Weighted clusters for the spin-1/2 Heisenberg model in a field on the Union Jack lattice, J = (1, 1), h = 3

Spins 1/2 sit on the infinite Union Jack lattice (the dual of the tiling 4.8²). Its 2D cell has two sites (A, B), and A(1,0) is A shifted by (1,0) cells. Each cell's six bonds form two symmetry classes:
class 1, J₁ = 1: A–A(1,0), A–A(0,1) (making a connected net)
class 2, J₂ = 1: A–B, A–B(1,0), A–B(0,−1), A–B(1,−1) (making a connected net)
H = Σ J Sᵢ·Sⱼ − h Σ Sᶻᵢ counts each bond once, with h = 3 and ħ = 1. Bound the ground-state energy per site, e.

Bounds are rounded outwards (lower ones down, upper ones up), and the levels in the term-by-term sum down; a tiny safety margin can shift even round values. Unless stated otherwise, gaps and percentages come from the printed numbers.

Let c₁, c₂ be the means of ⟨S·S⟩ over each class and m(A), m(B) those of ⟨Sᶻ⟩ over each letter's sites. Then e = c₁ + 2c₂ − 1.5 m(A) − 1.5 m(B). Let each bond take the field 0.375 |J| from an A site and 0.75 |J| from a B site. One bond splits by its total Sᶻ, with levels −0.75, 0.25, −0.125, 0.625 in class 1; −0.25 ± √(0.5² + 0.1875²), −0.3125, 0.8125 in class 2. Term by term, e ≥ −0.75 − 2 × 0.7841 = −2.3182.

Any state bounds e from above. These repeat a unit along the given cell vectors, perhaps with commuting or disjoint gates on top, so that interval arithmetic can evaluate them on the infinite lattice.
optimized unit | repeated by | e ≤
four unentangled spins | (1,1) (1,−1) | −1.0312
four spins with 12 commuting gates exp(−iθSᶻSᶻ), one a bond, in local axes | (1,1) (1,−1) | −1.1059
one 16-site cluster | (2,−2) (1,3) | −1.0878
one 12-site cluster joined by three 4-site gates | (2,0) (1,−3) | −1.1148

For Anderson's cluster bound, spread one cell's total couplings, 2 for c₁, 4 for c₂, −3 for m(A) and −3 for m(B), over the matching terms in a cluster, to make an operator W. Averaged over its symmetry copies, ⟨W⟩ = 2e in the ground state, so e ≥ λ/2 for its lowest eigenvalue λ. The weights can be tuned, and other terms added with weights that cancel over equivalent places, since neither changes that average. These are six of 50 clusters tried with tuned weights, each the best trade-off of bound and simplicity in its size range, except V, picked as a weaker contrast:
I, B with its four neighbours: B, A, A(−1,0), A(0,1), A(−1,1)
II, a class-2 bond with five of its eight neighbours: A, B, A(−1,1), A(−1,0), A(0,1), A(1,0), A(0,−1)
III, a class-2 bond with six of its eight neighbours and one further site: A, B, A(−1,1), B(1,−1), A(1,−1), A(−1,0), A(0,1), A(1,0), A(0,−1)
IV, a class-1 bond with eight of its twelve neighbours: A, A(1,0), B(1,0), B(1,−1), A(−1,0), A(2,0), A(0,1), A(0,−1), A(1,1), A(1,−1)
V, a class-1 square with eight of its 17 neighbours: A, A(1,0), A(1,1), A(0,1), B, B(2,0), B(1,1), B(1,−1), B(0,1), B(0,−1), B(2,1), B(2,−1)
VI, A with its eight neighbours and four further sites: A, B, B(1,0), B(0,−1), B(1,−1), A(1,0), A(−1,0), A(0,1), A(0,−1), A(1,1), A(1,−1), A(−1,1), A(−1,−1)

The table has certified lower bounds on e, with the number of free weights in brackets. The gap is from a row's best bound to the best trial state's energy, relative to that energy's magnitude, 1.1148.
cluster | sites | bonds by class | equal weights | tuned weights | added pair terms | added three-site terms | gap | seconds
I | 5 | 4+4 | −1.2501 | none free | none free | none free | 12% | <0.1
II | 7 | 6+4 | −1.4053 | −1.1751 (7) | −1.1697 (21) | −1.1616 (54) | 4.2% | 0.7
III | 9 | 8+8 | −1.2728 | −1.1694 (5) | −1.1630 (15) | −1.1573 (39) | 3.8% | 2
IV | 10 | 9+8 | −1.3602 | −1.1618 (6) | −1.1592 (22) | −1.1556 (80) | 3.7% | 4
V | 12 | 4+12 | −1.3123 | −1.2849 (2) | −1.2808 (8) | −1.2607 (26) | 13% | 4
VI | 13 | 12+16 | −1.2525 | −1.1574 (5) | −1.1512 (17) | not run | 3.3% | 5
On VI, tuned weights close 69% of the gap from −1.2525 and added pair terms 4.5%. The 10 sites of IV beat the 12 of V by 0.1051.

Number the sites of IV from 1 to 10. Each row's terms share its weight evenly.
for | terms | equal weight | mean in a ground state of that W | tuned weight
c₁ | 1–2 | 2/9 | −0.057 | 0.5
c₁ | 1–5, 2–6 | 4/9 | −0.282 | 0.36
c₁ | 1–7, 1–8, 2–9, 2–10 | 8/9 | −0.357 | 0.98
c₁ | 7–9, 8–10 | 4/9 | −0.372 | 0.16
c₂ | 1–3, 1–4, 2–3, 2–4 | 2 | −0.220 | 2.24
c₂ | 3–7, 3–9, 4–8, 4–10 | 2 | 0.085 | 1.76
m(A) | 1, 2 | −0.75 | −0.278 | −1.64
m(A) | 5, 6 | −0.75 | 0.476 | −0.09
m(A) | 7, 8, 9, 10 | −1.5 | 0.161 | −1.27
m(B) | 3, 4 | −3 | 0.480 | −3
Equal weights let m(A) be −0.278 on site 1 but 0.476 on the equivalent site 5. Tuning gives these two terms the weights −0.82 and −0.045, and both means become 0.041 in a mixture of the tuned W's lowest states. For total Sᶻ = 0, 1, 2, 3, 4, W's lowest levels are −2.2331, −2.3232, −2.3246, −2.2967, −2.1442, and no other sector goes below the least of them. With these rounded weights, interval Cholesky factorization proves W ≥ −2.3246, so e ≥ −1.1623. The table's −1.1618 comes from a separate certificate, with the weights tuned to seven decimals.

That optimum still tells apart operators that the lattice makes equivalent. Added terms equalize the sets (a), (b) and (c) in turn, each the best of up to four tried, using five of the 16 further free weights.
set | added terms | mean just before its turn | weight
(a) | Sᶻ₁Sᶻ₂ | −0.135 | 0.128
(a) | Sᶻ₂Sᶻ₆, Sᶻ₁Sᶻ₅ | −0.138 | −0.029
(a) | Sᶻ₁Sᶻ₇, Sᶻ₂Sᶻ₉, Sᶻ₁Sᶻ₈, Sᶻ₂Sᶻ₁₀ | −0.141 | 0.004
(a) | Sᶻ₇Sᶻ₉, Sᶻ₈Sᶻ₁₀ | −0.148 | −0.103
(b) | SˣSˣ + SʸSʸ on 1–6, 2–5 | 0.121 | −0.215
(b) | SˣSˣ + SʸSʸ on 7–8, 9–10 | 0.135 | 0.215
(c) | Sᶻ₁Sᶻ₆, Sᶻ₂Sᶻ₅ | 0.102 | −0.216
(c) | Sᶻ₇Sᶻ₈, Sᶻ₉Sᶻ₁₀ | 0.109 | 0.216
The ten earlier weights are now 0.462, 0.372, 1.004, 0.162, 2.245, 1.755, −1.669, −0.102, −1.229, −3. With this rounding, W ≥ −2.3203, so e ≥ −1.1602, a gain of 0.0021. With unrounded weights, the three steps bring 27%, 43% and 30% of the gain. The table's −1.1592 comes from a separate certificate, with all 22 free weights tuned to seven decimals.

The best lower bound is the table's entry for VI with added pair terms, whose certificate isn't printed. So −1.1512 ≤ e ≤ −1.1148, which is 0.0836 to 0.1200 below the unentangled state's −1.0312. Diagonalizing 16 sites with periods (2,2) (2,−2) gives an uncertified −1.1452.
uncertified mean | optimum of cluster VI | best trial state | difference × coefficient in e
c₁ | −0.3492 | −0.2904 | 0.0588
c₂ | 0.0003 | −0.0372 | −0.0750
m(A) | 0.0483 | 0.0292 | 0.0287
m(B) | 0.4867 | 0.4708 | 0.0239
The last column adds up to 0.0364, which is cluster VI's gap.

Retuning cluster IV, without added terms, at other values of h gives these bounds, beside its uncertified means:
h | e ≥ | c₁ | c₂ | m(A) | m(B)
0 | −0.6694 | −0.17 | −0.25 | 0.00 | 0.00
1 | −0.7277 | −0.23 | −0.19 | −0.07 | 0.29
2 | −0.9227 | −0.34 | −0.06 | 0.01 | 0.44
4 | −1.4576 | −0.29 | 0.07 | 0.16 | 0.50
5 | −1.8216 | −0.16 | 0.14 | 0.28 | 0.50
7 | −2.7501 | 0.25 | 0.25 | 0.50 | 0.50
Used as a trial state at another h, the original ground state has energy e + (−0.5 m(A) − 0.5 m(B))(h − 3), which can't be below that row's bound. Since e ≤ −1.1148, h = 4 gives 0.5 m(A) + 0.5 m(B) ≤ (−1.4576 + 1.1148)/(−1) ≤ 0.343 and h = 1 gives 0.5 m(A) + 0.5 m(B) ≥ (−0.7277 + 1.1148)/2 ≥ 0.193.